Weighted clusters for a compass–Heisenberg-type model on the rhombohedral lattice, K = (−1, −1), J = −0.2

Spins 1/2 with Pauli matrices σ = (X, Y, Z) sit on the infinite rhombohedral lattice (triangular layers in ABC stacking). Its 3D cell has two sites (A1, A2), and A1(1,0,0) is A1 shifted by (1,0,0) cells. Each cell's twelve bonds form two symmetry classes:
class 1, K₁ = −1: x-bonds A1–A1(1,0,0), A1–A1(0,1,0), A1–A1(1,−1,0); y-bonds A2–A2(1,0,0), A2–A2(0,1,0), A2–A2(1,−1,0) (in a layer, making sheets)
class 2, K₂ = −1: z-bonds A1–A2, A1–A2(0,1,0), A1–A2(0,0,−1), A1–A2(−1,1,0), A1–A2(−1,0,−1), A1–A2(−1,1,−1) (between layers, making a connected net)
H = Σ K σᵞᵢσᵞⱼ + J Σ σᵢ·σⱼ counts each bond once, with J = −0.2. Here γ is the bond's own axis. Bound the ground-state energy per site, e.

Bounds are rounded outwards (lower ones down, upper ones up). Unless stated otherwise, gaps and percentages come from the printed numbers.

Let k₁, k₂ be the means of ⟨σᵞσᵞ⟩ over each class and c₁, c₂ those of ⟨σ·σ⟩ over each class. Then e = −3k₁ − 3k₂ − 0.6 c₁ − 0.6 c₂. A symmetry that permutes the bonds' axes permutes X, Y and Z with them, by a rotation that includes time reversal if the permutation is odd. One bond is diagonal in Bell states, with levels 1.6, 0.8, −1.2, −1.2. Term by term, e ≥ −6 × 1.2 = −7.2000.

Any state bounds e from above. These repeat a unit along the given cell vectors, perhaps with commuting or disjoint gates on top, so that interval arithmetic can evaluate them on the infinite lattice.
optimized unit | repeated by | e ≤
two unentangled spins | (1,0,0) (0,1,0) (0,0,1) | −4.2 + 10⁻⁶
two spins with 12 commuting gates exp(−iθSᶻSᶻ), one a bond, in local axes | (1,0,0) (0,1,0) (0,0,1) | −4.3091
one 16-site cluster | (2,−1,1) (1,2,0) (1,−1,−1) | −4.2627
one 16-site cluster joined by four 4-site gates | (2,−1,1) (1,2,0) (1,−1,−1) | −4.2853

For Anderson's cluster bound, spread one cell's total couplings, −6 for k₁, −6 for k₂, −1.2 for c₁ and −1.2 for c₂, over the matching terms in a cluster, to make an operator W. Averaged over its symmetry copies, ⟨W⟩ = 2e in the ground state, so e ≥ λ/2 for its lowest eigenvalue λ. The weights can be tuned, and other terms added with weights that cancel over equivalent places, since neither changes that average. These are six of 50 clusters tried with tuned weights, each the best trade-off of bound and simplicity in its size range, except III, picked as a weaker contrast:
I, a triangle with two of its 22 neighbours: A1, A2, A2(0,1,0), A1(1,0,0), A1(1,−1,0)
II, a triangle with four of its 22 neighbours: A1, A2, A2(0,1,0), A2(−1,1,0), A2(1,0,0), A1(1,0,0), A1(1,−1,0)
III, a tetrahedron with three of its 24 neighbours and one further site: A1, A2, A2(0,1,0), A2(−1,1,0), A1(0,0,1), A1(1,0,1), A1(0,1,1), A2(0,1,1)
IV, a triangle with six of its 22 neighbours: A1, A2, A2(0,1,0), A2(−1,1,0), A2(1,0,0), A1(1,0,0), A1(1,−1,0), A1(0,1,0), A1(0,−1,0)
V, a triangle with eight of its 22 neighbours: A1, A2, A2(0,1,0), A2(−1,1,0), A2(1,0,0), A1(1,0,0), A1(1,−1,0), A1(0,1,0), A1(0,−1,0), A2(−1,0,0), A2(−1,2,0)
VI, a tetrahedron with nine of its 24 neighbours: A1, A2, A2(0,1,0), A2(−1,1,0), A2(1,0,0), A2(−1,0,0), A2(−1,2,0), A1(1,0,0), A1(−1,0,0), A1(0,1,0), A1(0,−1,0), A1(1,−1,0), A1(−1,1,0)

The table has certified lower bounds on e, with the number of free weights in brackets. The gap is from a row's best bound to the best trial state's energy, relative to that energy's magnitude, 4.3091.
cluster | sites | bonds by class | equal weights | tuned weights | added pair terms | added four-site terms | gap | seconds
I | 5 | 4+4 | −4.8561 | −4.8089 (6) | −4.6746 (14) | −4.6702 (33) | 8.4% | 0.2
II | 7 | 8+7 | −4.6227 | −4.5991 (14) | −4.5820 (34) | −4.5707 (184) | 6.1% | 1
III | 8 | 6+12 | −4.7961 | −4.6697 (2) | −4.6682 (4) | −4.6655 (7) | 8.3% | 0.4
IV | 9 | 12+9 | −4.5224 | −4.4959 (20) | −4.4733 (58) | not run | 3.8% | 3
V | 11 | 16+11 | −4.5022 | −4.4442 (26) | −4.4354 (89) | not run | 2.9% | 43
VI | 13 | 21+15 | −4.4496 | −4.4034 (12) | −4.3865 (40) | not run | 1.8% | 62
On VI, tuned weights close 33% of the gap from −4.4496 and added pair terms 12%. The 7 sites of II beat the 8 of III by 0.0948.

Number the sites of II from 1 to 7. Each row's terms share its weight evenly.
for | terms | equal weight | mean in a ground state of that W | tuned weight
k₁ | 1–6, 1–7 | −1.5 | 0.334 | −2.2
k₁ | 2–3 | −0.75 | 0.436 | −0.8
k₁ | 2–4, 3–4 | −1.5 | 0.462 | −1.1
k₁ | 2–5, 3–5 | −1.5 | 0.397 | −1.3
k₁ | 6–7 | −0.75 | 0.366 | −0.6
k₂ | 1–2, 1–3 | −12/7 | 0.768 | −2.6
k₂ | 1–4 | −6/7 | 0.779 | −0.5
k₂ | 2–7, 3–6 | −12/7 | 0.766 | −1.7
k₂ | 5–6, 5–7 | −12/7 | 0.808 | −1.2
c₁ | 1–6, 1–7 | −0.3 | 0.991 | −0.4
c₁ | 2–3 | −0.15 | 0.996 | 0.1
c₁ | 2–4, 3–4 | −0.3 | 0.993 | −0.1
c₁ | 2–5, 3–5 | −0.3 | 0.985 | −0.9
c₁ | 6–7 | −0.15 | 0.996 | 0.1
c₂ | 1–2, 1–3 | −12/35 | 0.823 | −0.2
c₂ | 1–4 | −6/35 | 0.819 | −0.2
c₂ | 2–7, 3–6 | −12/35 | 0.796 | −0.5
c₂ | 5–6, 5–7 | −12/35 | 0.838 | −0.3
Equal weights let k₁ be 0.334 on 1–6 but 0.462 on the equivalent 2–4. Tuning gives these two terms the weights −1.1 and −0.55, and both means become 0.384 in a mixture of the tuned W's lowest states. With these rounded weights, interval Cholesky factorization proves W ≥ −9.1993, so e ≥ −4.5997. The table's −4.5991 comes from a separate certificate, with the weights tuned to seven decimals.

That optimum still tells apart operators that the lattice makes equivalent. Added terms equalize the sets (a), (b) and (c) in turn, each the best of up to four tried, using eight of the 20 further free weights.
set | added terms | mean just before its turn | weight
(a) | Z₁Z₆, Z₁Z₇ | 0.834 | 1.3
(a) | Z₂Z₃ | 0.788 | −0.8
(a) | Z₂Z₄, Z₃Z₄ | 0.804 | −0.6
(a) | Z₂Z₅, Z₃Z₅ | 0.804 | 0.3
(a) | Z₆Z₇ | 0.819 | −0.2
(b) | X₁X₅ | −0.001 | −0.5
(b) | Y₁Y₅ | 0.039 | −0.3
(b) | X₂X₆, X₃X₇ | 0.007 | 0.4
(b) | Y₂Y₆, Y₃Y₇ | 0.035 | 0.4
(c) | Z₁Z₅ | 0.755 | 0.6
(c) | Z₂Z₆, Z₃Z₇ | 0.749 | −0.6
The 18 earlier weights are now −2, −0.9, −1.7, −1.4, 0, −3.4, −0.9, 0, −1.7, −2.8, 1.5, 0.8, −1.7, 1, 0.1, −0.3, −1.4, 0.4. With this rounding, W ≥ −9.1660, so e ≥ −4.5830, a gain of 0.0167. With unrounded weights, the three steps bring 83%, 11% and 6% of the gain. The table's −4.5820 comes from a separate certificate, with all 34 free weights tuned to seven decimals.

The best lower bound is the table's entry for VI with added pair terms, whose certificate isn't printed. So −4.3865 ≤ e ≤ −4.3091, which is 0.1091 to 0.1865 below the unentangled state's −4.2. Diagonalizing 14 sites with periods (2,0,1) (1,−2,−1) (0,1,−1) gives an uncertified −4.3730.
uncertified mean | optimum of cluster VI | best trial state | difference × coefficient in e
k₁ | 0.2119 | 0.0772 | 0.4041
k₂ | 0.8727 | 0.9686 | −0.2877
c₁ | 0.9970 | 0.9842 | 0.0077
c₂ | 0.8903 | 0.9686 | −0.0470
The last column adds up to 0.0771, which differs from cluster VI's gap of 0.0774 as its optimum's means are only approximate.

Retuning cluster V, without added terms, at other values of J gives these bounds, beside its uncertified means:
J | e ≥ | k₁ | k₂ | c₁ | c₂
−0.8 | −7.9300 | 0.11 | 0.96 | 1.00 | 0.97
−0.6 | −6.7527 | 0.13 | 0.95 | 1.00 | 0.96
−0.4 | −5.5863 | 0.17 | 0.92 | 1.00 | 0.93
0 | −3.3996 | 0.60 | 0.53 | 0.97 | 0.53
0.2 | −2.6956 | 0.88 | 0.20 | 0.95 | −0.05
0.6 | −2.0833 | 0.78 | −0.06 | 0.97 | −0.92
Used as a trial state at another J, the original ground state has energy e + (3c₁ + 3c₂)(J + 0.2), which can't be below that row's bound. Since e ≤ −4.3091, J = 0 gives 3c₁ + 3c₂ ≥ (−3.3996 + 4.3091)/0.2 ≥ 4.547.